The C3–O4 π bond order in acrolein from density matrices under an energy cap

Acrolein, C₃H₄O, is the planar all-trans zigzag CH₂–CH–CH–O, numbered 1 to 4 in that order. Its chain bonds lie in the yz plane at ±30° to +y, with the even atoms towards +z, and all its angles are 120°. It has C1–C2 = 1.34, C2–C3 = 1.48, C3–O4 = 1.22 and C–H = 1.09 Å. Ĥ is the Coulomb Hamiltonian of 4 π electrons (26 more are frozen) in 4 orbitals: π₁² π₂² of Hartree–Fock (RHF) in cc-pVDZ, and the 2 virtual π combinations closest to the STO-3G space. Its rounded integrals define a finite-basis problem, not the continuum one. Energies are in mEh, with totals counted from E(RHF) = −190.776 Eh. The Fock levels are π₁ −534 (50% on O4), π₂ −393 (43% on C1), π₃ 175 (34% on C1) and π₄ 351 (37% on C2). Percentages are uncertified weights of orbitals on atoms and, below, of vectors in excitations i → a of the RHF determinant (only the largest are listed).

ψ is the lowest of 20 ¹A′ states (in Cs), and A is the C3–O4 π bond order, ½(u†v + v†u) summed over spin, for their atomic p_x orbitals u and v. Operators are projected on these states. Atomic orbitals are the valence STO-3G functions, projected on the active orbitals and Löwdin-orthogonalized. Enclose ⟨A⟩ in ψ by semidefinite programs over the 86 elements of the one- and two-electron density matrices, given the electron number N, the spin S and an upper bound U on the energy. Bounds are rounded outwards. Widths are taken from the printed bounds; other table entries, intermediate steps and diagnostics use unrounded values.

The one-electron matrix of A has the rounded eigenvalues −0.5, 0 (×2), 0.5. Filling the unrounded ones from either end with 2 pairs gives A₋ = −1 ≤ A ≤ A₊ = 1. Shell by shell, RHF gives 2×0.4312 (π₁) + 2×0.0241 (π₂) ≈ 0.911. Every state has ⟨O†O⟩ ≥ 0 for O ~ aa (D), a†a† (Q) and a†a (G), and ⟨O†O + OO†⟩ ≥ 0 for aaa (T1) and a†aa (T2). For O ~ a†a that keep its spin and spatial symmetry, the eigenstate ψ also obeys 6 Brillouin equations ⟨[Ĥ, O]⟩ = 0 (B) and, being the lowest, stability, ⟨[O†, [Ĥ, O]]⟩ ≥ 0 (St). So ⟨A⟩ lies between the extremes of A over all density matrices that pass these tests and have ⟨Ĥ⟩ ≤ U; no gap is needed. With U = −54.66, from full CI, verified dual solutions give these intervals, whose widths are in units of 0.0455, the distance from RHF's 0.9106 to the uncertified true 0.8651:
conditions | largest block | seconds | energy ≥ | ⟨A⟩ | width
D and occupations ≤ 2 | 10 | 0.11 | −685 | [−0.85, A₊] | 41
DQ | 10 | 0.097 | −70 | [0.70, 0.95] | 5.5
DQG | 16 | 0.17 | −55.7 | [0.833, 0.888] | 1.2
DQG + B | 16 | 0.19 | −55.7 | [0.838, 0.882] | 0.97
DQG + T1 + T2 | 64 | 0.81 | −54.663 | [0.8638, 0.8664] | 0.057
DQG + T1 + T2 + B | 64 | 0.88 | −54.663 | [0.8641, 0.8662] | 0.046

B removes 20% of the DQG width. It cannot raise the energy bound, since the relaxed set is closed under orbital rotations. T1 and T2 take the distance from that bound to U from 1.04 to 0.003, for which a square-root law predicts a width of 0.055×√(0.003/1.04) ≈ 0.0030; it is 0.0026. Keeping occupations between 0 and 2, DQG + B gives [0.822, 0.886] without D, [0.828, 0.883] without Q and [0.72, 0.92] without G.

On states of this N and S, with the squares O†O sorted by O's spin, the DQG certificates read, with rounded multipliers, A − 0.833 ⪰ 0.0151(U − Ĥ) + squares, whose mean in ψ includes 32% from triplet G, 22% from singlet D and 22% from singlet Q; and 0.888 − A ⪰ 0.0123(U − Ĥ) + squares, whose mean in ψ includes 39% from triplet G, 23% from singlet G and 18% from singlet D. DQG's extreme one-electron density matrices (uncertified) differ most in:
element | of A | at the minimum | in ψ | at the maximum
π₂–π₄ | 0.101 | −0.014 | 0.016 | 0.033
π₂–π₃ | 0.093 | 0.018 | 0.044 | 0.059
π₁ | 0.431 | 1.921 | 1.938 | 1.951
π₃ | −0.263 | 0.106 | 0.091 | 0.077
The minimum has |⟨[Ĥ, O]⟩| = 24 for the rotation of π₂ into π₄, and a violated doublet T2 condition, led by a†(π₂) a(π₃) a(π₁). The maximum has |⟨[Ĥ, O]⟩| = 27 for the rotation of π₂ into π₄, and a violated doublet T2 condition, led by a†(π₂) a(π₃) a(π₁).

Looser caps give these intervals, beside the extremes over genuine states under the same cap:
cap U | all ¹A′ states (uncertified) | DQG | DQG + B | DQG + B + St
none | – | [A₋, A₊] | [−0.71, 0.94] | [−0.07, 0.93]
0 (RHF) | [0.58, 0.99] | [0.56, 1.00] | [0.59, 0.93] | [0.59, 0.93]
−52.9 (CISD) | [0.827, 0.899] | [0.812, 0.904] | [0.820, 0.893] | [0.820, 0.893]
−54.66 (full CI) | [0.8639, 0.8664] | [0.833, 0.888] | [0.838, 0.882] | [0.838, 0.882]

Under the RHF cap, DQG + B gives a narrower interval than perfect knowledge of which density matrices belong to states would. With no cap, B and St leave 50% of DQG's interval, and B alone 82%. The RHF value, 0.910602, is first excluded by DQG, and DQG + T1 + T2 + B proves that correlation in this space lowers ⟨A⟩ by 0.0444 to 0.0466.